Pairing of 8 active neutrons in the sd and f7/2 orbits above ¹⁶O: quasi-spin bounds

Above a frozen core, the model keeps four levels (d5/2, s1/2, d3/2, f7/2) at ε = 0, 0.9, 5.1, 10 MeV, with room for Ω = 3, 1, 2, 4 time-reversed pairs. All 8 neutrons are paired (seniority 0). With p_j pairs in level j, and S₊ = Σ S_j₊ creating a pair in any state,
H = 1.8 p₂ + 10.2 p₃ + 20 p₄ − G S₊S₋, G = 5 MeV.
Bound the lowest energy E in this sector.

Bounds are rounded outwards (lower ones down, upper ones up), and the terms that go into them to the safe side. Gaps come from the printed numbers, unless stated otherwise.

The levels are quasi-spins 3/2, 1/2, 1, 2, with S_j₊S_j₋ = p_j(Ω_j − p_j + 1). The Fermi sea p = (3, 1, 0, 0) gives E ≤ 1.8 − 5·(3·1 + 1·1) = −18.2. The total quasi-spin is ≤ 5, so its Casimir gives S₊S₋ ≤ 4·7 = 28 and E ≥ 1.8 − 5·28 = −138.2. The state φ that attains 28 fills each level to 2/5, and has energy (2/5)·102.2 − 140 ≤ −99.1.

Pair vibrations (RPA). Close the lowest two levels, with four pairs and energy 1.8. Let b = S_j₋/√Ω_j above and S_j₊/√Ω_j below. Then b†b is at most the number of excitations and [b, b†] ≤ 1, so Bogoliubov's sum of squares for true bosons, if stable, still bounds H from below. Give the bosons the coupling 0.65, and bound the other 4.35 of G by the Casimir. The modes solve
3/z + 1/(z − 1.8) + 2/(10.2 − z) + 4/(20 − z) = 1/0.65.
At z = 5.23 the left side is at most 0.57362 + 0.29155 + 0.40242 + 0.27082 < 1/0.65, so this chemical potential is stable, and the roots below that are ≤ 1.15 and 5.23. Their shifts from the closed levels give the zero-point energy, so E ≥ 1.8 − (1.15 − 0) − (5.23 − 1.8) − 4.35·28 ≥ −124.6.

Schur complement. The state φ draws 4 of 10 places without replacement, so its energy variance is (4·6/9)·[1811.32/10 − (102.2/10)²] ≤ 204.49. Orthogonal to φ the quasi-spin is ≤ 4, so S₊S₋ ≤ 3·6 and H ≥ 1.8 − 5·18 = −88.2. The lower root of (−99.12 − E)(−88.2 − E) = 204.49 gives E ≥ −109.0.

Barta. No off-diagonal element of H is positive, so E is at least the least local energy Hψ/ψ of any ψ > 0. With the amplitude Π x_j^p_j on each placement of the 4 pairs, Hψ/ψ = Σ 2ε_j p_j − G[4 + (Σ p_j/x_j)(Σ (Ω_j − p_j) x_j)]. For x = 1, 0.972, 0.8, 0.676, the five lowest of the 20 fillings p and the highest are
(3, 0, 1, 0): 10.2 − 5·(4 + 4.25·4.476) ≥ −104.92
(0, 0, 2, 2): 60.4 − 5·(4 + 5.4586·5.324) ≥ −104.91
(3, 1, 0, 0): 1.8 − 5·(4 + 4.02881·4.304) ≥ −104.90
(0, 0, 0, 4): 80 − 5·(4 + 5.9172·5.572) ≥ −104.86
(2, 0, 2, 0): 20.4 − 5·(4 + 4.5·4.676) ≥ −104.81
(1, 1, 0, 2): 41.8 − 5·(4 + 4.9874·4.952) ≥ −101.69
So E ≥ −104.92.

Two-level pieces. Write H as a sum of three pieces, each with one step of the spectrum and a share of G, so that E is at least the sum of their minima. With q pairs above level k, a piece is tridiagonal in q, for two quasi-spins that Perron–Frobenius makes maximal.
k | piece | quasi-spins | q | lowest ≥
1 | 1.8 q − 0.45 S₊S₋ | 3/2, 7/2 | 1 to 4 | −7.977
2 | 8.4 q − 2.15 S₊S₋ | 2, 3 | 0 to 4 | −42.178
3 | 9.8 q − 2.4 S₊S₋ | 3, 2 | 0 to 4 | −54.018
Piece 1 has diagonal (−2.7, −3.6, −2.7, 0) and off-diagonal −0.45·(6, √60, √48). Shifted by 7.977, its pivots are 5.28, 3.00, 1.22, 0.016 > 0.
Piece 2 has diagonal (−8.6, −17.4, −17.6, −9.2, 7.8) and off-diagonal −2.15·(√24, √60, √72, √48). Shifted by 42.178, its pivots are 33.6, 21.5, 11.7, 4.44, 0.0069 > 0.
Piece 3 has diagonal (−28.8, −28.6, −18.8, 0.6, 29.6) and off-diagonal −2.4·(√48, √72, √60, √24). Shifted by 54.018, its pivots are 25.2, 14.5, 6.53, 1.66, 0.53 > 0.
Summing all three, E ≥ −104.18.

The projected BCS state (S₁₊ + 0.96 S₂₊ + 0.81 S₃₊ + 0.67 S₄₊)⁴|0⟩/4! has a squared norm of about 47.4, the t⁴ coefficient of (1 + t)³ (1 + 0.9216 t) (1 + 0.6561 t)² (1 + 0.4489 t)⁴. It has ⟨p⟩ ≈ 1.53, 0.487, 0.787, 1.20 and, from unrounded values, Σ 2ε_j⟨p_j⟩ ≤ 32.8243 and ⟨S₊S₋⟩ ≥ 27.20375, so E ≤ 32.8243 − 5·27.20375 ≤ −103.194. Barta's least and greatest local energies Hψ/ψ for a converged ψ > 0 (20 components, 20 ms) give −103.199 ≤ E ≤ −103.198, with ⟨p⟩ ≈ 1.53, 0.489, 0.788, 1.19. That upper bound is a gain of 84.998 MeV on the sea, of which this projected state misses 0.0047%.

The column G = 5 gives the gap from each lower bound above to −103.198, as a share of that gain. The other two use their own gains, and retuned, unrounded bounds.
method | G = 1.25 | G = 5 | G = 20 | time
Casimir | 373% | 41% | 8.6% | <1 ms
bosons | 158% | 25% | 5.5% | 70 ms
Schur | 274% | 6.8% | 0.054% | <1 ms
Barta | 53% | 2.0% | 0.099% | 20 ms
two-level pieces | 44% | 1.2% | 0.055% | 30 ms